Replacing the long-range repulsion in a C₉H₉ radical with one square by a short-range lower bound

The molecule is C₉H₉, with the SMILES [CH2]C(=C)C1=CC(C=C)=C1. Its nine carbons, numbered in that order, have one π orbital each, and the nine bonds are 1–2–3, 4–5–6–7–8, 2–4, 4–9 and 6–9. The Hamiltonian is H = −t Σ hᵢⱼ + U Σ nᵢ↑nᵢ↓ + Σ Vᵢⱼ(nᵢ − 1)(nⱼ − 1), where hᵢⱼ = Σσ (c†ᵢσ cⱼσ + h.c.) hops along a bond. Here t = 2.4 eV and U = 8 eV. The geometry is idealized as flat, with bonds of 1.4 Å, regular rings, radial bonds from the rings and 120° angles in the chains; 1–2–4–5 and 9–6–7–8 are trans. The last sum has each pair of atoms once. At r Å apart, Vᵢⱼ is the screened form U/(2√(1 + 0.6117r²)) rounded to 0.01 eV, which at the shortest distances gives 2.70 eV at 1.40 Å, 2.17 eV at 1.98 Å and 1.87 eV at 2.42 Å.

E₀ is the lowest energy of this finite Pariser–Parr–Pople model with nine π electrons. How much of the repulsion can a short-range model keep, while staying below it as an operator?

Bounds are rounded outwards (lower ones down, upper ones up), and the uniform repulsion W is rounded down. Errors come from the printed numbers.

Up to one-body terms the repulsion is ½Σᵢⱼ Vᵢⱼnᵢnⱼ, with Vᵢᵢ = U. Some of its rows are:
atom 1: 8.00, 2.70, 1.87, 1.87, 1.28, 1.15, 0.89, 0.76, 1.53
atom 2: 2.70, 8.00, 2.70, 2.70, 1.77, 1.42, 1.03, 0.89, 1.77
atom 3: 1.87, 2.70, 8.00, 1.87, 1.53, 1.15, 0.89, 0.81, 1.28
atom 4: 1.87, 2.70, 1.87, 8.00, 2.70, 2.17, 1.42, 1.15, 2.70
atom 5: 1.28, 1.77, 1.53, 2.70, 8.00, 2.70, 1.77, 1.53, 2.17
atom 6: 1.15, 1.42, 1.15, 2.17, 2.70, 8.00, 2.70, 1.87, 2.70
atom 7: 0.89, 1.03, 0.89, 1.42, 1.77, 2.70, 8.00, 2.70, 1.77
atom 8: 0.76, 0.89, 0.81, 1.15, 1.53, 1.87, 2.70, 8.00, 1.28

Put xᵢ = nᵢ − 1, so that Σxᵢ = 0; all eigenvalues below are on such neutral vectors. If V − W is positive semidefinite on them, dropping ½x·(V − W)x can only lower the energy. This is Onsager's argument, and it leaves the repulsion W and a one-body potential. The simpler model's ground state, tried in the full H, also gives an upper bound. A uniform on-site W can be as large as V's least eigenvalue, 4.604 eV, whose charge pattern is (0.15, −0.42, 0.15, 0.53, −0.37, 0.43, −0.21, 0.09, −0.35). With W = 4.6 eV, the dropped term's mean in H's numerical ground state is spread over V's eigenvectors as follows.

eigenvalue v | ⟨x²⟩ along it | ½(v − 4.6)⟨x²⟩
4.604 | 0.4739 | 0.001
4.810 | 0.4695 | 0.049
5.198 | 0.4152 | 0.124
5.584 | 0.2968 | 0.146
5.740 | 0.2716 | 0.155
6.277 | 0.2186 | 0.183
7.634 | 0.1084 | 0.164
10.112 | 0.0494 | 0.136

A small semidefinite program then chooses, for each of three ranges, a W that is positive semidefinite on neutral vectors and makes that mean nearly least, and V − W ⪰ 0 is checked exactly after rounding. The table has each entry where some W isn't 0.

atom or pair | V | W on-site | W up to one bond | W up to two bonds
1 | 8.00 | 6.07 | 5.82 | 6.79
2 | 8.00 | 4.09 | 5.34 | 6.75
3 | 8.00 | 6.07 | 5.98 | 7.16
4 | 8.00 | 4.63 | 5.43 | 6.16
5 | 8.00 | 4.53 | 5.52 | 5.40
6 | 8.00 | 4.52 | 5.02 | 6.18
7 | 8.00 | 4.43 | 6.11 | 6.81
8 | 8.00 | 5.79 | 6.54 | 7.15
9 | 8.00 | 4.55 | 5.31 | 5.78
1–2 | 2.70 | 0 | 0.41 | 1.61
2–3 | 2.70 | 0 | 0.44 | 1.76
2–4 | 2.70 | 0 | 0.39 | 1.27
4–5 | 2.70 | 0 | 0.42 | 0.60
4–9 | 2.70 | 0 | 0.38 | 0.71
5–6 | 2.70 | 0 | 0.20 | 0.57
6–7 | 2.70 | 0 | 0.45 | 1.30
6–9 | 2.70 | 0 | 0.14 | 0.76
7–8 | 2.70 | 0 | 1.12 | 1.75
1–3 | 1.87 | 0 | 0 | 1.11
1–4 | 1.87 | 0 | 0 | 0.65
2–5 | 1.77 | 0 | 0 | 0.10
2–9 | 1.77 | 0 | 0 | 0.12
3–4 | 1.87 | 0 | 0 | 0.73
4–6 | 2.17 | 0 | 0 | 0.36
5–7 | 1.77 | 0 | 0 | 0.01
5–9 | 2.17 | 0 | 0 | 0.02
6–8 | 1.87 | 0 | 0 | 0.73
7–9 | 1.77 | 0 | 0 | 0.22

Each interacting model's energy is certified by Barta's inequality in Lieb's cone of spin-reflection-positive states, in about 0.2 s. The best determinant found gives −14.285 eV, which is 1.108 eV above the last row's upper bound. Errors are measured from that bound, as shares of this correlation energy.

W | largest eigenvalue of V − W | dropped term's mean in H's state | Σ⟨nᵢ↑nᵢ↓⟩ in the simpler model | E₀ ≥ | E₀ ≤ | lower bound's error
none (Hartree) | 10.11 | 6.257 | degenerate | −23.688 | – | 749%
uniform on-site | 5.51 | 0.958 | 1.27 | −16.427 | −15.311 | 93%
on-site | 5.13 | 0.687 | 1.23 | −16.137 | −15.330 | 67%
up to one bond | 3.54 | 0.272 | 1.18 | −15.677 | −15.382 | 26%
up to two bonds | 0.74 | 0.128 | 1.17 | −15.524 | −15.391 | 12%
all of V | 0.00 | 0.000 | 1.15 | −15.394 | −15.393 | –

Cutting V off in the fluctuations x, while keeping the one-body potential, isn't safe. Taking U alone or U and the bonds' Vᵢⱼ as W leaves least eigenvalues of −3.40 and −3.70 eV in V − W, and gives energies of about −12.779 and −15.189 eV, both above E₀.